The third electron miniband of a GaAs/AlGaAs superlattice with four layers in 21.2 nm

At zero in-plane momentum, an electron's envelope u(z) has H = −(d/dz) p (d/dz) + V, with p = (38.1/m) meV nm² for a relative mass m. These model layers repeat without end:

layer | material | d (nm) | V (meV) | m
1 | Al0.3Ga0.7As | 1.2 | 250 | 0.092
2 | GaAs | 10 | 0 | 0.067
3 | Al0.3Ga0.7As | 2 | 250 | 0.092
4 | GaAs | 8 | 0 | 0.067

Enclose miniband 3 for all Bloch vectors, in meV.

All bounds are rounded outwards (lower ones down, upper ones up). Widths, gaps and percentages come from the printed bounds.

A free (Neumann) cut lets u jump, so it can only lower the levels. A hard (Dirichlet) one forces u = 0, and can only raise them. Neither leaves any dependence on the Bloch vector. Cutting all four interfaces leaves boxes with levels V + p(jπ/d)², from j = 0 if free and j = 1 if hard. Here p ≈ 414, 568.7, 414, 568.7 and pπ²/d² ≈ 2838, 56.1, 1022, 87.7. Rounded outwards, the free levels start 0, 0, 56, 87 and the hard ones 57, 88, 225, 351.

Cutting through the middles of layers 1 and 3 leaves two wells.

between layers | lowest free levels ≥ | lowest hard levels ≤
1 and 3 | 21.0, 93.5, 230.5 | 39.6, 159.0, 359.8
3 and 1 | 27.7, 127.7 | 57.2, 230.4

Sorted, these put miniband 3 in [93.5, 159.0] and miniband 4 above 127.7, which doesn't separate them.

Each level is certified by a count. A layer's solution with end values u and w gives ⟨H − E⟩ = a(u² + w²) − 2buw, where q = √(|E − V|/p), a = pq cot qd and b = pq/sin qd (hyperbolic if E < V). Adding these forms gives an exact Schur complement, a cyclic matrix in which neighbouring interfaces couple by −b (the last by +b if u is antiperiodic). So the levels below E number Σ ⌊qd/π⌋, over layers with E > V, plus that matrix's negative pivots (Wittrick–Williams).

By Floquet theory the bottom of miniband 3 is the third periodic level. At E = 105.1, with p and q unrounded in the later columns:

layer | E − V | q | qd | a | b
1 | −144.9 | 0.5915 | 0.710 | 401.21 | 317.75
2 | 105.1 | 0.4299 | 4.299 | 107.22 | −266.95
3 | −144.9 | 0.5915 | 1.183 | 295.71 | 165.63
4 | 105.1 | 0.4299 | 3.439 | 796.86 | −833.52

From the interface before layer 1, the diagonal is 1198.07, 508.43, 402.93, 1092.57 and the corner entry 833.52. These rounded entries have pivots 1198, 424, 235, 2.1, of the same signs as the exact ones, so the count is 2 + 0 = 2 and the bottom is above 105.1.

The top of miniband 3 is the third antiperiodic level. At E = 126.4:

layer | E − V | q | qd | a | b
1 | −123.6 | 0.5463 | 0.656 | 393.19 | 321.57
2 | 126.4 | 0.4715 | 4.715 | −0.60 | −268.10
3 | −123.6 | 0.5463 | 1.093 | 283.57 | 170.96
4 | 126.4 | 0.4715 | 3.772 | 367.62 | −454.99

From the interface before layer 1, the diagonal is 760.81, 392.59, 282.97, 651.19 and the corner entry −454.99. These rounded entries have pivots 761, 257, 2.9, −69.9, of the same signs as the exact ones, so the count is 2 + 1 = 3 and the top is below 126.4.

Bisecting on the same count gives the levels for each choice of cut:

cut at | bottom ≥ | top ≤ | excess over the last row's width | time
every interface | 56 | 225 | 698% | –
every barrier | 93.5 | 159.0 | 209% | 0.3 s
middle of layer 1 only | 101.0 | 139.3 | 81% | 62 ms on average
middle of layer 2 only | 49.4 | 127.0 | 267% | –
middle of layer 3 only | 103.8 | 129.2 | 20% | –
middle of layer 4 only | 49 | 161 | 429% | –
no cut | 105.18 | 126.35 | – | 56 ms

The free cut in layer 1 loses about 4.2 at the bottom. Adding γu² just after it and subtracting γu² just before it changes nothing in the uncut crystal, but makes the bound 104.06 at γ = 44, 105.18 at γ = 87 and 99.52 at γ = 170 meV nm. These γ are chosen from the uncut crystal's edge state, as about half, once and twice its p(du/dz)/u ≈ 87.1 there.

With no cut, the bottom is also at most 105.19 and the top at least 126.34, so the width lies in [21.15, 21.17]. Miniband 2 ends in [48.96, 48.97], so the gap below lies in [56.21, 56.23]. Miniband 4 starts in [161.37, 161.38], so the gap above lies in [35.02, 35.04].